An electron and a repulsive charge in a spherical cavity: Temple and Lehmann bounds

In effective atomic units, H = −½∇² + 1/r acts in the 3D continuum region r < 2, with ψ = 0 at r = 2. Enclose E, the lowest level with ℓ = 0. Levels are counted within that sector.

Bounds, including intermediate ones, are rounded outwards (lower ones down, upper ones up). Gaps and percentages come from the printed numbers.

If E < ρ ≤ E₂, the second level, then (H − E)(H − ρ) ≥ 0. That gives Temple's E ≥ ⟨H⟩ − variance/(ρ − ⟨H⟩) whenever ⟨H⟩ < ρ. Since 1/r ≥ 0.5, and the second level without it is at least 4.934, E₂ ≥ 5.434. Rounding down, take ρ = 5.4.

Put r = 2x and write the radial function as f(x). On 0 < x < 1,
  Hf = [−x f″ − 2f′ + 4f]/(8x).
The measure is x² dx, and f needs f(1) = 0. The first three basis functions are
  f₁ = 1 − x,  Hf₁ = (3/4)/x − 1/2
  f₂ = x − x²,  Hf₂ = −(1/4)/x + 5/4 − ½x
  f₃ = x² − x³,  Hf₃ = −3/4 + 2x − ½x²
i, j | ⟨fᵢ, fⱼ⟩ | ⟨fᵢ, Hfⱼ⟩ | ⟨Hfᵢ, Hfⱼ⟩
1, 1 | 1/30 | 1/12 | 13/48
1, 2 | 1/60 | 3/80 | 7/96
2, 2 | 1/105 | 1/40 | 11/120
1, 3 | 1/105 | 1/48 | 1/20
2, 3 | 1/168 | 29/1680 | 13/160
3, 3 | 1/252 | 23/1680 | 151/1680

Alone, f₁ has ⟨H⟩ = 5/2 ≈ 2.500 and variance 1.875. Subtracting 1.875/2.9 ≈ 0.647 gives E ≥ 1.853.
The 2×2 secular equation 16ε² − 152ε + 273 = 0 has roots 2.4048 and 7.0953 (rounded up), so E ≤ 2.4048. Lehmann's vector, which maximizes the Temple bound, is near
  f = 2f₁ + 3f₂ = 2 + x − 3x²,
  Hf = (3/4)/x + 11/4 − (3/2)x,
with ⟨H⟩ = 77/32 ≈ 2.406 and variance 0.8520. Subtracting 0.8520/2.994 ≈ 0.285 gives E ≥ 2.121.
The 3×3 secular equation 32ε³ − 784ε² + 5040ε − 7959 = 0 has roots 2.3657, 6.9026 and 15.232 (rounded up), so E ≤ 2.3657. Lehmann's vector is near
  f = f₁ + 4f₂ − 3f₃ = 1 + 3x − 7x² + 3x³,
  Hf = −(1/4)/x + 27/4 − 8x + (3/2)x²,
with ⟨H⟩ = 617/260 ≈ 2.37308 and variance 0.05312. Subtracting 0.05312/3.027 ≈ 0.01755 gives E ≥ 2.3555.

More polynomials close the gap, which is given relative to Δ = E₂ − E ≈ 4.07:
functions | Ritz upper | Temple with Ritz's vector | Lehmann lower | gap/Δ | seconds
1 | 2.51 | 1.85 | 1.85 | 0.16 | 0.001
2 | 2.41 | 2.12 | 2.12 | 0.071 | 0.002
3 | 2.3657 | 2.3355 | 2.3561 | 0.0024 | 0.003
4 | 2.3639 | 2.3607 | 2.3624 | 3.7e-4 | 0.004
6 | 2.3636972 | 2.3636923 | 2.3636951 | 5.2e-7 | 0.007
8 | 2.36369708214 | 2.36369708011 | 2.36369708141 | 1.8e-10 | 0.01

The lower bound that each floor gives, with three functions (the last is min Hψ/ψ for a polynomial with one node):
floor | ρ | Lehmann
potential's minimum | 5.434 | 2.35633
local energy | 6.43 | 2.36130
At ρ = 5.4, raising the lower bound from 2.3561 to 2.36369708141 closes 79% of the 3-function gap.

The sector's lowest level of H + g/r is concave in g, with slope ⟨1/r⟩. Local-energy bounds put it above 2.4689 at g = 0.1, above 2.2573 at g = −0.1 and below 2.3637 at g = 0. The two chords give 1.052 ≤ ⟨1/r⟩ ≤ 1.064. By the virial theorem the mean pressure on the wall is P = (2E − ⟨1/r⟩)/(32π), so 0.03644 ≤ P ≤ 0.03656.